The best shape of cluster for the periodic Anderson model on the comb at n = 5/3

Spin-½ electrons move on an infinite one-dimensional lattice with sites A and B in each cell. Each site i also has a second orbital, labelled i′. Each cell's bonds, with the far end's cell offset in brackets, are of two types:
  α (backbone): A–A(1), with t = 1
  β (teeth): A–B, with t = 0.7
Coordination numbers are 3 for A, and 1 for B.

  H = −Σ_bonds t T_ij + Σ_sites [U₂ d_i′ + ε′ n_i′ − v T_ii′],

with T_ij = Σ_σ (c†_iσ c_jσ + h.c.), n_i = n_i↑ + n_i↓ and d_i = n_i↑ n_i↓. Here U₂ = 6, ε′ = −3 and v = 1.5. There are n = 5/3 electrons per site, or 10/3 per cell, and e is the ground-state energy per site.

Which of these clusters of four sites gives the highest lower bound on e? Sites are named by position, so B1 is site B of cell 1.
  (a) A0 B0 A1 B1
  (b) A0 B0 A1 A2
  (c) A0 A1 B1 A2

Bounds are rounded outwards (lower ones down, upper ones up), and a tiny safety margin can shift even round values. Gaps come from the printed numbers.

Averaging a ground state over the lattice's symmetries keeps its energy and gives equivalent terms equal means. So if a cluster operator h has the same total coefficient, for each type of term, as one cell of H − μ Σ (n_i + n_i′), then 2e − (10/3)μ = ⟨h⟩, which is at least the lowest level λ of h over all sectors of particle number and Sᶻ. Each bound has its own best μ, and a cluster's means refer to a mixture of the lowest states of h with the right density. A cell has one α bond and one β bond, so with the sites numbered as listed, equal weights are:
cluster | bonds | shape | weight of a bond (α, β) | of a site (A, B)
(a) | α 13, β 12 34 | path | 1, 1/2 | 1/2, 1/2
(b) | α 13 34, β 12 | path | 1/2, 1 | 1/3, 1
(c) | α 12 24, β 23 | star | 1/2, 1 | 1/3, 1

Upper bounds come from trial states. Uncorrelated sites, filled at random so as to minimize just the on-site terms, have energy about −4.4432. A Hartree–Fock state in a tripled cell (local spins up to 0.40 per orbital, a net spin of 0.14 per site, orbital occupations that differ by up to 0.33 on equivalent sites) gives e ≤ −4.6439. Matrix-product states of bond dimension 16, 40 and 100 give e ≤ −4.8142, −4.8394 and −4.8450. A gap is the distance from a lower bound to −4.8450, relative to the energy −4.4432 + 4.8450 = 0.4018 gained over the uncorrelated sites.

Each bound is at its best μ. N lists the particle numbers in one optimal mixture, with uncertified probabilities.
cluster | equal weights | optimized weights | gap | N | seconds
(a) | −5.0112 | −5.0112 | 41% | 6 (0.33), 7 (0.67) | 11
(b) | −5.0128 | −4.9788 | 33% | 6 (0.41), 7 (0.59) | 36
(c) | −4.9950 | −4.9110 | 16% | 6 (0.55), 7 (0.45) | 11

Cluster (c) is best either way. Reweighting helps (c) most, by 0.0840.

The weights of (b), at μ = −1.07, round to
  h = −0.87 T_11′ − 0.55 T_33′ − 0.08 T_44′ − 1.5 T_22′ − 0.69 T_13 − 0.31 T_34 − 0.7 T_12 + 3.42 d_1′ + 2.22 d_3′ + 0.36 d_4′ + 6 d_2′ − 1.11 n_1′ − 0.72 n_3′ − 0.1 n_4′ − 1.93 n_2′ + 0.54 n_1 + 0.43 n_3 + 0.1 n_4 + 1.07 n_2.
With 0, 1, 2, … electrons the lowest levels are about 0.00, −2.58, −4.20, −5.26, −5.97, −6.27, −6.396, −6.388, −6.31, −6.04, −5.72, −4.77, −3.30, −1.42, 0.96, 3.85, 8.56. The proved minimum gives e ≥ [−6.3957 − 1.07 × 10/3]/2 ≥ −4.9812. A separate certificate, not shown, has less rounded coefficients, and its own minimum over all particle numbers gives −4.9788.

For (c), at μ = −1.22, h is the sum over rows of the coefficient times the average of the operators.
operators | equal share | mean at equal shares (uncertified) | optimized coefficient, rounded
T_ii′ on A, total −1.5:
  T_11′, T_44′ | 2/3 | 1.40 | −0.24
  T_22′ | 1/3 | 0.69 | −1.26
d_i′ on A, total 6:
  d_1′, d_4′ | 2/3 | 0.08 | 0.97
  d_2′ | 1/3 | 0.03 | 5.03
n_i′ on A, total −1.78:
  n_1′, n_4′ | 2/3 | 0.93 | −0.28
  n_2′ | 1/3 | 0.95 | −1.5
n_i on A, total 1.22:
  n_1, n_4 | 2/3 | 0.81 | 0.22
  n_2 | 1/3 | 0.84 | 1
The terms that leave no choice add −1.5 T_33′ − (T_12 + T_24)/2 − 0.7 T_23 + 6 d_3′ − 1.78 n_3′ + 1.22 n_3.
The levels are about 0.00, −2.45, −4.54, −5.34, −5.52, −5.708, −5.754, −5.756, −5.68, −5.47, −5.09, −4.70, −4.06, −1.99, 0.77, 4.89, 9.76. The proved minimum gives e ≥ [−5.7565 − 1.22 × 10/3]/2 ≥ −4.9116. A separate certificate with less rounded coefficients gives −4.9110. Equal weights let ⟨T_11′⟩ exceed ⟨T_22′⟩ by 0.71, and the optimum brings both to about 1.10.

The gap 0.0660 of (c) splits among the terms of H by the difference of their uncertified means:
term | coefficient per site | mean in the bound | in the best trial state | part of the gap
T_ii′ on A | −0.75 | 1.0988 | 1.1470 | −0.036
T_ii′ on B | −0.75 | 1.5118 | 1.4620 | 0.037
T_ij on α bonds | −0.5 | 0.7761 | 0.6580 | 0.059
T_ij on β bonds | −0.35 | 0.6561 | 0.6355 | 0.007
d_i′ on A | 3 | 0.0460 | 0.0512 | 0.016
d_i′ on B | 3 | 0.0978 | 0.0919 | −0.018
n_i′ on A | −1.5 | 0.8940 | 0.8988 | −0.007
n_i′ on B | −1.5 | 0.9506 | 0.9453 | 0.008

Two shapes can share H, each adding its own λ. Pairing (c) with (b) gains nothing at this precision. No other pair was tried.

Result: −4.9110 ≤ e ≤ −4.8450, a gap of 16%. The lower bound comes from the separate certificate for cluster (c). The best mean-field energy found, −4.6439, is too high by 0.2011 to 0.2671.

With U₂ tripled, the optimized bounds become (a) −4.7689, (b) −4.7288 and (c) −4.6361, so the lead is unchanged.